Free energy of a spin-1 Heisenberg cluster of six sites

Quantum spins a, b, c, d, e, f of size 1 have H = ΣJ S·S′ = a·c + a·e + b·d + d·f − (a·d + b·c). With ħ and Boltzmann's constant 1, bound F = −T ln Z at T = 1.

Bounds are rounded outwards (lower ones down, upper ones up), and the gaps between them come from the printed numbers.

There are 3⁶ = 729 states. With X = S(S + 1) = 2, the means mₙ of Hⁿ over them are m₁ = 0, m₂ = ΣJ²XX′/3 = (4×2² + 2×2²)/3 = 8 and, with no triangles, m₃ = −ΣJ³XX′/6 = −(4×2² − 2×2²)/6 = −4/3. Exact integer traces give the next ones as 176, −260/3, 151424/27, −48748/9.

Adding angular momenta, a·(c + e) ≥ −3, −a·d ≥ −1, −b·c ≥ −1 and d·(b + f) ≥ −3, so H ≥ −8. Likewise a·(c + e) ≤ 2, −a·d ≤ 2, −b·c ≤ 2 and d·(b + f) ≤ 2, so H ≤ 8.

Z/729 is the mean over the spectrum of φ(x) = exp(−x), whose derivatives alternate in sign. A Gauss, Radau or Lobatto rule replaces the spectrum by a few weighted nodes with the same first K moments. It fixes none, one or both of those two ends as nodes, and the others are the roots of an orthogonal polynomial. By Hermite's remainder it overestimates Z if it has a node at −8, and otherwise underestimates it.
K = 2: Radau gives (1/9) φ(−8) + (8/9) φ(1) ≈ 331.2 + 0.3, so F ≥ −12.396.
   Radau gives (8/9) φ(−1) + (1/9) φ(8) ≈ 2.416 + 4×10⁻⁵, so F ≤ −7.473.
K = 3: Lobatto gives (43/674) φ(−8) + 0.8750 φ(1/42) + (41/670) φ(8) ≈ 190.2 + 0.9 + 2×10⁻⁵, so F ≥ −11.845.
   Gauss, from the roots of 6x² + x − 48, gives 0.4853 φ((−1 − √1153)/12) + 0.5147 φ((−1 + √1153)/12) ≈ 8.935 + 0.033, so F ≤ −8.785.
K = 4: Radau, from the roots of 246x² − 462x − 1465, gives 0.027983 φ(−8) + 0.6177 φ(−1.676) + 0.3543 φ(3.554) ≈ 83.42 + 3.30 + 0.01, so F ≥ −11.055.
   Radau, from the roots of 258x² + 546x − 1561, gives 0.3334 φ(−3.736) + 0.64053 φ(1.620) + 0.026037 φ(8) ≈ 13.98 + 0.13 + 9×10⁻⁶, so F ≤ −9.238.
K = 5: Lobatto, from the roots of 10583x² + 210x − 63503, gives 0.018554 φ(−8) + 0.47652 φ(−2.4595) + 0.4890 φ(2.440) + 0.01593 φ(8) ≈ 55.31 + 5.57 + 0.04 + 5×10⁻⁶, so F ≥ −10.702.
   Gauss, from the roots of 1509x³ + 630x² − 33093x − 3028, gives 0.16992 φ(−4.8521) + 0.6351 φ(−0.09138) + 0.1950 φ(4.526) ≈ 21.751 + 0.696 + 0.002, so F ≤ −9.702.
K = 6: Radau, from the roots of x³ − 2.27220x² − 16.8790x + 14.0113, gives 0.01082 φ(−8) + 0.2855 φ(−3.565) + 0.5735 φ(0.7767) + 0.1302 φ(5.061) ≈ 32.25 + 10.09 + 0.26 + 0.0008, so F ≥ −10.344.
   Radau, from the roots of x³ + 2.8525x² − 16.777x − 16.739, gives 0.11461 φ(−5.389) + 0.56824 φ(−0.9030) + 0.30842 φ(3.440) + 0.0087330 φ(8) ≈ 25.10 + 1.40 + 0.01 + 3×10⁻⁶, so F ≤ −9.869.

Twenty traces took 0.3 s. Gaps are relative to −T ln 729 − F, which is 3.49 at the last row's midpoint, and some odd K are skipped.
K | F ≥ | F ≤ | gap
6 | −10.344 | −9.869 | 14%
7 | −10.219 | −10.006 | 6.1%
8 | −10.126 | −10.046 | 2.3%
9 | −10.103 | −10.072 | 0.89%
10 | −10.0883 | −10.0791 | 0.26%
12 | −10.08372 | −10.08298 | 0.021%
14 | −10.083343 | −10.083301 | 0.0012%
16 | −10.0833193 | −10.0833175 | 5.2×10⁻⁵%
For the lower bound at K = 6, the bond-by-bond floor −10 gives −10.819, and the floor −7.47 from a certified diagonalization gives −10.247.

The susceptibility has χT = tr M²e^(−H/T)/Z, with M = ΣSᶻ. The same rules bound that trace, on the spectrum weighted by M², and it is divided by the opposite bound on Z. The mean of M² over all states is ΣX/3 = 4, that of M²H is (2/9)ΣJXX′ = 16/9, and higher powers of H give 664/27, 496/27, 11864/27, 17344/81. With K = 12:
T | F ≥ | F ≤ | χT ≥ | χT ≤
4 | −27.370 | −27.369 | 3.385 | 3.386
2 | −15.144 | −15.143 | 2.704 | 2.705
1 | −10.084 | −10.082 | 1.982 | 1.986
1/2 | −8.44 | −8.38 | 1.65 | 2.06
1/4 | −8.10 | −7.77 | 0.53 | 7.14